The fourth gap of the optical superlattice −1.5 cos 4x + 4 cos 6x + 5 cos 8x

An atom on the infinite line has H = −d²/dx² + V with V = −1.5 cos 4x + 4 cos 6x + 5 cos 8x, of period π, in recoil units. Bound the gap between bands 4 and 5.

Bounds are rounded outwards (lower ones down, upper ones up). Percentages, and bounds on the gap for this V, come from the printed numbers.

V is even, so by Floquet theory gap n lies between the levels aₙ and bₙ that grow out of cos nx and sin nx. Here they are a₄ and b₄, of period π. Subdividing the period proves V ≥ v = −7.98, against −10.5 from the amplitudes alone.

a₄ is the third level among 1, cos 2x, cos 4x, …, where
V × 1 = −1.5 cos 4x + 4 cos 6x + 5 cos 8x
V cos 2x = −0.75 cos 2x + 2 cos 4x + 1.75 cos 6x + 2 cos 8x + 2.5 cos 10x
V cos 4x = −0.75 + 2 cos 2x + 2.5 cos 4x − 0.75 cos 8x + 2 cos 10x + 2.5 cos 12x
Twice the mean of f(H − E)g, for f and g up to cos 4x, is the matrix

  [−2E, 0, −1.5]
  [0, 3.25 − E, 2]
  [−1.5, 2, 18.5 − E]

At E = 18.82 its pivots in Gaussian elimination (exact in sign) are −37.6, −15.6 and −0.00332. As three are negative, min–max gives a₄ < 18.82. On the omitted waves H − E ≥ q² + v − E, where q ≥ 6 is the wave number. So the Schur complement is at least the matrix minus Σ uuᵀ/(q² + v − E), with u each wave's column of couplings. For the lower bound take E = 18.67:

omitted | u | denominator
cos 6x | (4, 1.75, 0) | 36 − 7.98 − 18.67 = 9.35
cos 8x | (5, 2, −0.75) | 64 − 7.98 − 18.67 = 37.35
cos 10x | (0, 2.5, 2) | 100 − 7.98 − 18.67 = 73.35
cos 12x | (0, 0, 2.5) | 144 − 7.98 − 18.67 = 117.35

The entries that change are
(1, 1): −37.34 − 16/9.35 − 25/37.35 ≈ −39.720574
(1, 2): 0 − 7/9.35 − 10/37.35 ≈ −1.016401
(1, 3): −1.5 + 3.75/37.35 ≈ −1.399598
(2, 2): −15.42 − 3.0625/9.35 − 4/37.35 − 6.25/73.35 ≈ −15.939843
(2, 3): 2 + 1.5/37.35 − 5/73.35 ≈ 1.971994
(3, 3): −0.17 − 0.5625/37.35 − 4/73.35 − 6.25/117.35 ≈ −0.292853

The pivots become −39.7, −15.9 and 0.00978. As only two are negative, a₄ ≥ 18.67.

b₄ is the second level among sin 2x, sin 4x, sin 6x, …, where
V sin 2x = 0.75 sin 2x − 2 sin 4x − 3.25 sin 6x + 2 sin 8x + 2.5 sin 10x
V sin 4x = −2 sin 2x − 2.5 sin 4x − 0.75 sin 8x + 2 sin 10x + 2.5 sin 12x
V sin 6x = −3.25 sin 2x − 0.75 sin 10x + 2 sin 12x + 2.5 sin 14x
Up to sin 6x the matrix is

  [4.75 − E, −2, −3.25]
  [−2, 13.5 − E, 0]
  [−3.25, 0, 36 − E]

At E = 13.92 its pivots are −9.17, 0.0162 and −7.77. As two are negative, b₄ < 13.92. For the lower bound take E = 13.8:

omitted | u | denominator
sin 8x | (2, −0.75, 0) | 64 − 7.98 − 13.8 = 42.22
sin 10x | (2.5, 2, −0.75) | 100 − 7.98 − 13.8 = 78.22
sin 12x | (0, 2.5, 2) | 144 − 7.98 − 13.8 = 122.22
sin 14x | (0, 0, 2.5) | 196 − 7.98 − 13.8 = 174.22

The entries that change are
(1, 1): −9.05 − 4/42.22 − 6.25/78.22 ≈ −9.2246
(1, 2): −2 + 1.5/42.22 − 5/78.22 ≈ −2.0284
(1, 3): −3.25 + 1.875/78.22 ≈ −3.2260
(2, 2): −0.3 − 0.5625/42.22 − 4/78.22 − 6.25/122.22 ≈ −0.4156
(2, 3): 0 + 1.5/78.22 − 5/122.22 ≈ −0.0217
(3, 3): 22.2 − 0.5625/78.22 − 4/122.22 − 6.25/174.22 ≈ 22.1242

The pivots become −9.22, 0.0304 and 7.71. As only one is negative, b₄ ≥ 13.8.

So 4.75 ≤ a₄ − b₄ ≤ 5.02. With other numbers of waves in each sector:

waves | b₄ | a₄ | uncertainty/gap | time
3 | [13.80, 13.92] | [18.67, 18.82] | 5.5% | 2 ms
4 | [13.815, 13.890] | [18.67, 18.82] | 4.6% | 2 ms
5 | [13.817, 13.864] | [18.68, 18.81] | 3.6% | 2 ms
6 | [13.820578, 13.820611] | [18.689, 18.742] | 1.1% | 2 ms
7 | [13.820578, 13.820610] | [18.692860, 18.692919] | 0.0019% | 2 ms
8 | [13.820578, 13.820605] | [18.692860, 18.692909] | 0.0016% | 2 ms
9 | [13.8205788, 13.8205843] | [18.692860, 18.692908] | 0.0011% | 2 ms
10 | [13.82057892, 13.82057893] | [18.6928619, 18.6928686] | 0.00014% | 2 ms

The gap therefore lies in [4.87228297, 4.87228968].

Perturbatively, a₄ − b₄ is about twice the amplitude for scattering from wave number −4 to 4. Keeping only forward steps:
−4 → 0 → 4: (−0.75)×(−0.75)/16 ≈ 0.0352
−4 → 4: 2.5
Twice their sum is about 5.07, which is 1.04 times the true value.

Changing one amplitude:

amplitude of cos 8x | a₄ − b₄
−5 | [−4.79, −4.78]
0 | [0.0459, 0.0460]
2.5 | [2.46, 2.47]
5 | [4.87, 4.88]
10 | [9.68, 9.69]
15 | [14.4, 14.5]

The change of sign proves that gap 4 closes for some amplitude between −5 and 0.